Ground state of 17 particles with the Riesz repulsion 1/r² on a sphere under gravity

17 identical classical particles lie on the sphere ρ² + z² = 1, each with the energy U = 5(1 + z) (ρ is the distance from the z axis). Each of the 136 pairs adds v = 1/r², with r the straight-line distance. Enclose the lowest energy E₀ over all configurations.

Bounds are rounded outwards (lower ones down, upper ones up). Gaps come from the printed bounds, and shares of the gap are rounded so that they add up.

The tangent in r² at r = 1.46 gives v ≥ 0.93826 − 0.22009r² (rounded outwards). All points lie in a ball of squared radius 1, so Σ_pairs r² ≤ 289, while U ≥ 0, and E₀ ≥ 63.

The best of 600 numerical descents (point group C4v), with its particles grouped by place on the meridian, and with distances and energies from the unrounded positions:
particles | ρ | z | azimuths φ (°) | nearest r | ΣU | Σv within
4 | 0.825 | 0.565 | 0 90 180 270 | 0.934 | 31.303 | 3.673
4 | 0.999 | −0.034 | 45 135 225 315 | 0.817 | 19.315 | 2.503
4 | 0.923 | −0.385 | 0 90 180 270 | 0.757 | 12.305 | 2.934
4 | 0.641 | −0.768 | 45 135 225 315 | 0.682 | 4.645 | 6.089
1 | 0 | −1 | – | 0.682 | 0 | 0
Pairs between rows add 11.664 (1 with 2), 8.683 (1 with 3), 5.986 (1 with 4), 1.278 (1 with 5), 14.397 (2 with 3), 11.347 (2 with 4), 2.071 (2 with 5), 17.529 (3 with 4), 3.251 (3 with 5), 8.612 (4 with 5). The total, verified and rounded up, gives E₀ ≤ 167.59.

Let K(x, x′) = Σ_m K_m(s, s′) cos m(φ − φ′), s being the place on the meridian. If each K_m is a positive semidefinite form in a few functions of s, then Σ_ij K, with i = j included, is a sum of squares. Subtracting it and sharing the one-body terms among the pairs gives E₀ ≥ 136 min [v − 2K(x, x′) + W(x) + W(x′)] with W = [U − K(x, x)]/16. With functions adapted to the trial configuration above, a semidefinite program picks K at sampled positions, and the minimum is then bounded rigorously on small cells that cover all positions. Its dual, the relaxed optimum, is a pair distribution that no configuration need have. The table gives its (uncertified) particle count and mean z in zones cut midway between the rows above. Gaps are relative to 17a|v′(a)| = 59.3, with a = 0.757 the median nearest distance.
functions for m = 0, 1, … | relaxed optimum | lower bound | gap | seconds
4 2 1 | 2.64 at 0.42, 3.03 at 0.03, 5.23 at −0.44, 6.07 at −0.82, 0.03 at −0.99 | 144.7 | 39% | 7.5
6 3 3 1 | 3.64 at 0.49, 1.88 at −0.1, 6.37 at −0.37, 4.64 at −0.82, 0.47 at −0.98 | 157.59 | 17% | 6.6
8 5 4 3 3 1 1 | 3.69 at 0.55, 3.78 at ≈0, 4 at −0.38, 4.66 at −0.76, 0.87 at −0.98 | 165.62 | 3.3% | 6.8
10 8 7 6 5 4 3 2 1 | 3.91 at 0.58, 4.63 at −0.06, 2.81 at −0.35, 4.7 at −0.74, 0.95 at −0.98 | 167.16 | 0.73% | 8.9
13 11 10 9 8 7 6 5 5 4 3 1 | 3.74 at 0.58, 4.57 at −0.02, 3.29 at −0.37, 4.65 at −0.76, 0.75 at −0.98 | 167.22 | 0.62% | 21

A harmonic costs nothing on a thin ring where its own sum vanishes. On the trial's first row of 4, the unrounded angles give Σ_ij cos m(φ − φ′) = 0, 0, 0, 16, 0, 0, 0, 16, 0, 0, 0 for m = 1 to 11. Of the best kernel's gap of 0.37 (with shares from unrounded values), 30% is the trial's Σ_ij K, led by m = 0 (16%) and m = 4 (13%). Passing from sampled positions to whole cells loses 21%, and the rest is pairs above the minimum.

The number n of particles with z > cos(11π/16) ≈ −0.556 is 12 in the trial and 11.33 in the best kernel's relaxed optimum. Adding up the table's zones by their means would give 11.60, but the cut runs through a zone. Once n is fixed, pairs with two, one or no particles there can have separate minima. For n = 12 a new kernel gives 66 × 1.22991 + 60 × 1.22963 + 10 × 1.2294 ≥ 167.24. One more kernel is made for n = 0 to 11 together and one for n = 13 to 17 together (33 s in all), and each n takes the best bound from any kernel, the earlier ones included:
n | E, at least
0 to 7 | 167.23
8 to 12 | 167.24
13 | 167.25
14 | 167.28
15 | 167.30
16 | 167.32
17 | 167.34
No value of n is ruled out. In all, 167.23 ≤ E₀ ≤ 167.59, a gap of 0.61% against the tangent's 176%.